One hole at infinite repulsion on a graph of seven sites and twelve bonds

Six electrons, at most one to a site, move with the hopping T for each spin, whose one-particle matrix is also called T. For this Hamiltonian H, enclose the lowest eigenvalue E₀, and compare it with the fully polarized states, for
  (a) T = −(3c₁†c₂ + 2c₁†c₃ + c₁†c₄ + 2c₂†c₃ + c₂†c₅ + c₃†c₄ + c₃†c₆ + c₄†c₆ + c₄†c₇ + 2c₅†c₆ + 3c₅†c₇ + 2c₆†c₇ + h.c.)
  (b) T = −(c₁†c₂ + c₁†c₃ + c₁†c₄ + c₂†c₃ + c₂†c₅ + c₃†c₄ + c₃†c₆ + c₄†c₆ + c₄†c₇ + c₅†c₆ + c₅†c₇ + c₆†c₇ + h.c.)
  (c) T = (c₁†c₂ + 3c₁†c₃ + c₁†c₄ + 2c₂†c₃ + c₂†c₅ + c₃†c₄ + c₃†c₆ + c₄†c₆ + c₄†c₇ + 2c₅†c₆ + c₅†c₇ + 3c₆†c₇ + h.c.)
  (d) T = −(2c₁†c₂ + c₁†c₃ + c₁†c₄ + c₂†c₃ + 2c₂†c₅ + 3c₃†c₄ + 2c₃†c₆ + 3c₄†c₆ + c₄†c₇ + c₅†c₆ + 2c₅†c₇ + c₆†c₇ + h.c.)

Bounds are rounded outwards (lower ones down, upper ones up). Percentages come from the rounded numbers as printed.

(a) Split a state by the hole's site. Each hop maps one part unitarily onto another, so by Cauchy–Schwarz the energy is at least that of one particle whose amplitudes are the parts' norms, with every hopping negative (Nagaoka). For a positive vector, the least ratio of image to vector bounds that matrix from below. The negative hoppings map (23, 24, 23, 16, 24, 23, 23) to (−134, −139, −133, −92, −139, −133, −134), so E₀ ≥ −134/23 ≥ −5.8261.

Among polarized electrons the hole moves with −T. For the hole's amplitudes x in a polarized state, xᵀ(4 − T)x = (1/4)(4x₁ + 3x₂ + 2x₃ + x₄)² + (1/4)(x₂ + 4x₅ + 2x₆ + 3x₇)² + (1/12)(x₂ + 6x₃ + x₄ + 2x₆)² + (1/28)(−3x₂ + 4x₄ + 2x₆ + 7x₇)² + (1/1932)(46x₂ − 17x₄ − 19x₆)² + (5/3956)(7x₄ + 43x₆)² + (124/43)x₄², so no polarized state lies below −4.

Pair the electrons instead, in singlets (i,j) = (c†ᵢ↑c†ⱼ↓ + c†ⱼ↑c†ᵢ↓)/√2, and add up one pairing for each site of the hole:
hole | singlets | amplitude a
1 | (2,5)(3,4)(6,7) | 2
2 | (1,5)(3,4)(6,7) | 3
3 | (1,2)(4,5)(6,7) | −2
4 | (1,2)(3,5)(6,7) | −2
5 | (1,2)(3,4)(6,7) | 6
6 | (1,2)(3,4)(5,7) | 5
7 | (1,2)(3,4)(5,6) | 6
A hop moves one end of a singlet, and each loop of 2k sites by which two pairings differ gives their overlap a factor (−½)ᵏ⁻¹. The hops have the overlaps 1 on 1–2, 2–5, 3–4, 5–6, 5–7, 6–7; −1/2 on 1–3, 1–4, 2–3, 3–6, 4–6, 4–7. So ⟨H⟩ = −2Σ |Tᵢⱼ|·overlap·aᵢaⱼ/Σ aᵢ² = −2(18 + 4 + 2 + 6 + 18 + 4 + 5 + 5 + 6 + 60 + 108 + 60)/118 = −296/59 ≤ −5.0169, and no ground state is fully polarized.

Hence −5.8261 ≤ E₀ ≤ −5.0169, a gap of 16% of the trial energy's depth below the spectrum's mean (at 0). Numerically (uncertified) E₀ ≈ −5.3649, so the lower bound has 57% of the slack.

(b) The negative hoppings map (13, 12, 17, 17, 12, 17, 13) to (−46, −42, −59, −60, −42, −59, −46), so E₀ ≥ −46/13 ≥ −3.5385.

For the hole's amplitudes x in a polarized state, xᵀ(2 − T)x = (1/2)(2x₁ + x₂ + x₃ + x₄)² + (1/2)(x₂ + 2x₅ + x₆ + x₇)² + (1/6)(x₂ + 3x₃ + x₄ + 2x₆)² + (1/6)(−x₂ + 2x₄ + x₆ + 3x₇)² + (1/6)(2x₂ − x₄ − 2x₆)² + (1/2)x₄², so no polarized state lies below −2.

Pair the electrons instead:
hole | singlets | amplitude a
1 | (2,6)(3,4)(5,7) | −1
2 | (1,3)(4,6)(5,7) | 1
3 | (1,2)(4,6)(5,7) | 2
4 | (1,2)(3,6)(5,7) | 2
5 | (1,2)(3,4)(6,7) | 1
6 | (1,2)(3,4)(5,7) | 2
7 | (1,2)(3,5)(4,6) | −1
The hops have the overlaps −1/2 on 1–2, 1–3, 1–4, 4–7, 5–7, 6–7; 1 on 2–3, 3–4, 3–6, 4–6, 5–6; 1/4 on 2–5. So ⟨H⟩ = −2(1/2 + 1 + 1 + 2 + 1/4 + 4 + 4 + 4 + 1 + 2 + 1/2 + 1)/16 = −85/32 ≤ −2.6562, and no ground state is fully polarized.

Hence −3.5385 ≤ E₀ ≤ −2.6562, a gap of 33% of the trial energy's depth below the spectrum's mean (at 0). Numerically E₀ ≈ −2.9701, so the lower bound has 64% of the slack.

(c) The negative hoppings map (20, 16, 25, 17, 16, 25, 20) to (−108, −86, −134, −90, −86, −134, −108), so E₀ ≥ −27/5 = −5.4.

Here −T already has only negative hoppings, so a polarized state is a ground state. The amplitudes (5, 4, 6, 4, 4, 6, 5) go to (−26, −21, −33, −22, −21, −33, −26), and ⟨H⟩ = −912/170 = −456/85 ≤ −5.3647.

Hence −5.4 ≤ E₀ ≤ −5.3647, a gap of 0.66% of the trial energy's depth below the spectrum's mean (at 0). Numerically E₀ ≈ −5.3674, so the lower bound has 92% of the slack.

(d) The negative hoppings map (9, 9, 18, 20, 9, 18, 9) to (−56, −54, −114, −126, −54, −114, −56), so E₀ ≥ −19/3 ≥ −6.3334.

For the hole's amplitudes x in a polarized state, xᵀ(4 − T)x = (1/4)(4x₁ + 2x₂ + x₃ + x₄)² + (1/4)(2x₂ + 4x₅ + x₆ + 2x₇)² + (1/12)(−2x₂ + 2x₄ + x₆ + 6x₇)² + (1/60)(10x₂ + 3x₃ − x₄ − 2x₆)² + (1/85)(14x₃ + 17x₄ + 14x₆)² + (1/1496)(44x₃ − 7x₆)² + (111/88)x₆², so no polarized state lies below −4.

Pair the electrons instead:
hole | singlets | amplitude a
1 | (2,6)(3,4)(5,7) | −1
2 | (1,3)(4,6)(5,7) | 1
3 | (1,2)(4,6)(5,7) | 4
4 | (1,2)(3,6)(5,7) | 4
5 | (1,2)(3,4)(6,7) | 1
6 | (1,2)(3,4)(5,7) | 4
7 | (1,2)(3,5)(4,6) | −1
The hops have the overlaps −1/2 on 1–2, 1–3, 1–4, 4–7, 5–7, 6–7; 1 on 2–3, 3–4, 3–6, 4–6, 5–6; 1/4 on 2–5. So ⟨H⟩ = −2(1 + 2 + 2 + 4 + 1/2 + 48 + 32 + 48 + 2 + 4 + 1 + 2)/52 = −293/52 ≤ −5.6346, and no ground state is fully polarized.

Hence −6.3334 ≤ E₀ ≤ −5.6346, a gap of 12% of the trial energy's depth below the spectrum's mean (at 0). Numerically E₀ ≈ −5.7545, so the lower bound has 83% of the slack.